Certified correlations of the spin-½ Heisenberg zigzag ladder with unequal legs

Each cell n ∈ ℤ has spins aₙ and bₙ of length ½ (ħ = 1), and

H = Σₙ [aₙ·bₙ + bₙ·aₙ₊₁ + 0.5 aₙ·aₙ₊₁ + 0.25 bₙ·bₙ₊₁].

Bound the mean of O = aₙ·aₙ₊₁, averaged over n, in every ground state, and then other correlations.

Bounds are rounded outwards (lower ones down, upper ones up). Widths come from the printed bounds.

The spectrum of O runs from −0.75 to 0.25. A matrix-product state of bond dimension χ = 48 has energy at most U = −0.7662 per cell. A ground state of H is a trial state for H + tΣₙO, so if that operator's energy is at least L(t), then t⟨O⟩ ≥ L(t) − U.

For t = 0.25, that operator is the sum of the translates of

K = 0.75 a₁·b₁ + 0.25 a₂·b₂ + b₁·a₂ + 0.75 a₁·a₂ + 0.25 b₁·b₂.

For total spin 0, with a₁ + b₁ of length 0 or 1, the matrix is [[−3/4, 0], [0, −3/4]]. The sectors of K begin at −0.75 for total spin 0, −0.75 for 1 and 0.75 for 2. So ⟨O⟩ ≥ (−0.75 + 0.7662)/0.25 ≥ 0.064.

For t = −1, take

K = 0.25 a₁·b₁ + 0.75 a₂·b₂ + 0.75 b₁·a₂ + 0.25 b₂·a₃ − 0.25 a₁·a₂ − 0.25 a₂·a₃ + 0.25 b₁·b₂.

The sectors of K begin at −0.9872 for total spin ½, −0.635 for 3/2 and 0.4375 for 5/2. So ⟨O⟩ ≤ (−0.988 + 0.7662)/(−1) ≤ 0.222.

Averaged over translations, any state's density matrix on the consecutive sites a₁, b₁, a₂, b₂, a₃, b₃, a₄, b₄, a₅, b₅ (written a₁…b₅) has equal marginals on its first and last eight spins. Minimizing the energy over all such matrices, at round values of t picked with hindsight from the optimization below, gives:

t | L(t) | ⟨O⟩
−1 | −0.952 | ≤ 0.186
−0.5 | −0.857 | ≤ 0.182
−0.2 | −0.8052 | ≤ 0.195
0.1 | −0.7626 | ≥ 0.036
0.2 | −0.7530 | ≥ 0.066
0.5 | −0.772 | ≥ −0.012

With t optimized for each side, and shown rounded, the interval closes as follows. Each row rests on separate certificates, which are not printed. At infinite t, H drops out, which leaves a bound on O alone, such as an end of its spectrum. Widths are fractions of the operator's spectral range.

best cluster tried of each length, by L(0) | L(0) | best t (lower, upper) | ⟨O⟩ | width | time
a₁…b₂ | −0.813 | 0.25, −∞ | 0.064 to 0.25 | 19% | 0.04 s
a₁…a₃ | −0.791 | 0.25, −1.24 | 0.064 to 0.221 | 16% | 0.07 s
a₁…b₃ | −0.791 | 0.25, −1.24 | 0.064 to 0.221 | 16% | 0.1 s
a₁…a₄ | −0.781 | 0.25, −0.74 | 0.064 to 0.196 | 13% | 0.1 s
a₁…b₄ | −0.781 | 0.25, −0.74 | 0.064 to 0.196 | 13% | 0.2 s
a₁…a₅ | −0.7752 | 0.214, −0.51 | 0.066 to 0.181 | 12% | 0.3 s
a₁…b₅ | −0.7752 | 0.214, −0.51 | 0.066 to 0.181 | 12% | 1 s

Without any U, a₁…b₅ allows −0.468 to 0.25; with U = −0.353 (χ = 1), −0.468 to 0.25; with U = −0.753 (χ = 2), 0.011 to 0.199.

The same method bounds other means. The last two columns, from the density matrix that gives L(0) and from the trial state, are uncertified.

operator | spectral range | proved on a₁…b₅ | width | at L(0) | trial state
aₙ·bₙ | 1 | −0.711 to −0.119 | 59% | −0.439 | −0.625
bₙ·aₙ₊₁ | 1 | −0.711 to −0.119 | 59% | −0.439 | −0.228
aₙ·aₙ₊₁ | 1 | 0.066 to 0.181 | 12% | 0.136 | 0.117
aₙ·bₙ₊₁ | 1 | −0.183 to −0.013 | 17% | −0.108 | −0.110
bₙ·aₙ₊₂ | 1 | −0.183 to −0.013 | 17% | −0.108 | −0.051
aₙ·aₙ₊₂ | 1 | 0.015 to 0.129 | 11% | 0.078 | 0.049
bₙ·bₙ₊₂ | 1 | 0.015 to 0.129 | 11% | 0.078 | 0.048
aₙ·bₙ₊₂ | 1 | −0.156 to 0.005 | 16% | −0.085 | −0.055
bₙ·aₙ₊₃ | 1 | −0.156 to 0.006 | 16% | −0.085 | −0.027

These averages over n have consequences. The term 0.5 aₙ·aₙ₊₁ has a positive mean energy, at least 0.033. The signs of ⟨aₙ·bₙ₊₂⟩ and ⟨bₙ·aₙ₊₃⟩ stay open.